Delsarte–Yudin bounds for 54 quaternionic lines on ℍP³ with the Riesz repulsion 1/r⁶

N = 54 lines in quaternionic 4-space act as classical particles. Unit vectors x and y have the distance r = √(1 − |⟨x,y⟩|²). The energy E sums 1/r⁶ over all 1431 pairs, and E₀ is its minimum.

Bounds are rounded outwards (lower ones down, upper ones up). Gaps come from the printed bounds, and shares of the gap are rounded so that they add up.

With t = |⟨x,y⟩|², a pair has f(t) = 1/(1 − t)³. The zonal polynomials of ℍP³ are P₁ = (4t − 1)/3, P₂ = (15t² − 9t + 1)/7, P₃ = (55t³ − 55t² + 15t − 1)/14, P₄ = (1001t⁴ − 1430t³ + 660t² − 110t + 5)/126, … By the addition theorem, each structure factor S_k = 1 + (1/27) Σ_pairs P_k(t) is a sum of squares. For h = Σ c_k P_k,
E = 1458 c₀ − 27 h(1) + Σ_pairs (f − h) + 27 Σ_(k≥1) c_k S_k,
so E₀ ≥ 1458 c₀ − 27 h(1) if h ≤ f and c₁, c₂, … ≥ 0.

Where should h touch f? The uniform moments are ⟨t^j⟩ = 1/4, 1/12, 1/30, … If S₁ to S_m vanished, a particle's 53 partners would have Σ t^j = 54⟨t^j⟩ − 1 = 25/2, 7/2, 4/5, … up to j = m. Rule m, the Gauss or Radau quadrature for these sums, puts w partners at each root t of a polynomial. As f's derivatives are nonnegative, its Hermite interpolant there is an h ≤ f. Each has c_k ≥ 0, and proves E₀ ≥ 27 Σ w f. The last column is the rule's own 1 + Σ w P_(m+1)(t), which no real configuration can make negative. All entries are calculated from the unrounded t and w.
m | polynomial | t (w) | f(t) | lower bound | S_(m+1)
1 | 106t − 25 | 0.236 (53) | 2.241 | 3207 | −1.2
2 | t(25t − 7) | 0 (8.36), 7/25 (44.64) | 1.000, 2.679 | 3455.0 | 0.71
At m = 3, 65t² + 3t − 5 has a root outside (0, 1). Rule 2 has S₄ = 1.6, S₅ = 0.65, S₆ = 1.1, S₇ = 0.96, S₈ = 1.0, and nothing negative up to k = 14, so by duality those degrees add nothing.

For an explicit h of degree 2, round the nodes to 0, 0.28, 0.28 (doubled where h is tangent). Calculated unrounded and shown to 4 decimals, f's divided differences are
order 0: 1, 2.6792, 2.6792
order 1: 5.9971, 11.1633
order 2: 18.4506
h = 1 + 5.9971t + 18.4506t(t − 0.28)
= 1 + 0.8309t + 18.4506t²
= 2.7453 + 8.926 P₁ + 8.6103 P₂.
Here f − h = t(t − 0.28)² f⁽³⁾(ξ)/6 ≥ 0, h(1) = 20.2816 and E₀ ≥ 3455.

The best of 1000 numerical descents has, numerically, 54 inequivalent sites, with t from 0.001 to 0.367. Its verified energy gives 3455.0 ≤ E₀ ≤ 3497.2. Random positions average 5009, so the correlation energy (the amount that the upper bound saves) is 1512. Relative to the correlation energy, the gap is 19% at degree 1 and 2.8% at 2.

Of the remaining gap of 42.2, Σ (f − h) supplies 93.4% (all shares are uncertified, and from unrounded values). Here the trial's pairs are assigned to the relaxed optimum's nearest shell in t:
r | partners, relaxed | partners, trial | share of gap
0.849 | 44.6 | 42.81 | 54.8%
1.000 | 8.36 | 10.19 | 38.6%
The S_k supply 6.6%. Forbidding P_k at degree 2 adds the last column to the relative gap. A 0 means zero within the solvers' tolerance.
k | c_k | relaxed S_k | trial S_k | share of gap | loss
1 | 8.93 | 0 | 0.00027 | 0.2% | 134%
2 | 8.61 | 0 | 0.012 | 6.4% | 16%

No slack term can exceed the gap, so a ground state has every r ≥ 0.51 (by interval bounds on the last f − h; the trial's least is 0.796) and S₁ ≤ 42.2/(27c₁) ≤ 0.18.